Proving the ground-state spin of a seven-site cluster with 14 bonds as a hopping varies

The seven sites have one orbital each, and the 14 bonds are 1–2–…–7, 1–6, 1–7, 2–5, 3–6, 3–7, 4–6, 4–7 and 5–7. The Hamiltonian is H = −t Σ hᵢⱼ + U Σ nᵢ↑nᵢ↓ + V Σ (nᵢ − 1)(nⱼ − 1), where hᵢⱼ = Σσ (c†ᵢσ cⱼσ + h.c.) hops along a bond. Here t = 1, U = 4 and V = 1 on the bonds, so energies are in units of t.

Let H(λ) be this Hamiltonian with the hopping on 6–7 multiplied by λ. E(S) is the finite model's lowest energy with five electrons and total spin S. Which spin is lowest at each point of 0.2 ≤ λ ≤ 0.8?

Lower bounds are rounded down, intervals where the spin is proved are rounded inwards, and those that contain a crossing outwards. Percentages come from the printed intervals.

Values on a grid prove nothing in between, but each E is a minimum of functions linear in λ, and so is concave. It therefore lies above the chord through any two lower bounds, between their points, and below the straight line ⟨H(λ)⟩ of any one trial state, whose slope is that state's hopping energy on the scaled bonds per unit λ. The lower bounds below come from verified Cholesky factorizations (the numbers of multiplets are 490 for S = 1/2 and 224 for S = 3/2; 0.8 s in all), and the lines from the lowest state at each point, rounded upwards.

λ | E(1/2) ≥ | line above E(1/2) | E(3/2) ≥ | line above E(3/2) | other spins ≥
0.2 | −6.6847 | −6.7226 + 0.1896λ | −6.5080 | −6.5271 + 0.0959λ | −3.8391
0.403 | −6.6500 | −6.7114 + 0.1527λ | −6.6474 | −6.2426 − 1.0041λ | −3.7603
0.41 | −6.6504 | −6.3026 − 0.8481λ | −6.6545 | −6.2421 − 1.0056λ | −3.7577
0.42 | −6.6589 | −6.3017 − 0.8502λ | −6.6645 | −6.2412 − 1.0077λ | −3.7540
0.45 | −6.6845 | −6.299 − 0.8564λ | −6.6948 | −6.2384 − 1.014λ | −3.7429
0.5 | −6.7276 | −6.2941 − 0.8667λ | −6.7458 | −6.2335 − 1.0244λ | −3.7247
0.8 | −6.9971 | −6.2526 − 0.9305λ | −7.0624 | −6.1936 − 1.0859λ | −3.6227

The lines above E(3/2) from λ = 0.5 and 0.8 meet at λ ≈ 0.6488, at a height of −6.8981. The nearest rival chord, under E(1/2), is at −6.8613 there and clears both ends too, so S = 3/2 on that whole interval. Between λ = 0.2 and 0.403, the chord under E(3/2) minus the line −6.7226 + 0.1896λ above E(1/2) goes from 0.17668 to −0.0012088, which gives S = 1/2 from 0.2 up to 0.401. Between λ = 0.41 and 0.403, the chord under E(1/2) minus the line −6.2421 − 1.0056λ above E(3/2) goes from 0.003996 to −0.0026432, which gives S = 3/2 from 0.41 down to 0.4058. The points were chosen one at a time, each near the middle of a long stretch that was still open. Using every interval's chords and the lines from its two ends, they decide this much:

point added | proved | share of the range left open
0.2 and 0.8 | S = 1/2 on (0.2, 0.358); S = 3/2 on (0.685, 0.8) | 55%
0.5 | S = 1/2 on (0.2, 0.379); S = 3/2 on (0.48, 0.8) | 17%
0.45 | S = 1/2 on (0.2, 0.388); S = 3/2 on (0.44, 0.8) | 8.7%
0.42 | S = 1/2 on (0.2, 0.396); S = 3/2 on (0.416, 0.8) | 3.3%
0.41 | S = 1/2 on (0.2, 0.399); S = 3/2 on (0.407, 0.8) | 1.3%
0.403 | S = 1/2 on (0.2, 0.4051); S = 3/2 on (0.4058, 0.8) | 0.12%

The doublet and the quartet cross somewhere in 0.4051 ≤ λ ≤ 0.4058. At λ = 0.403 their lines' slopes are 0.1527 and −1.0041, so raising λ favours the quartet.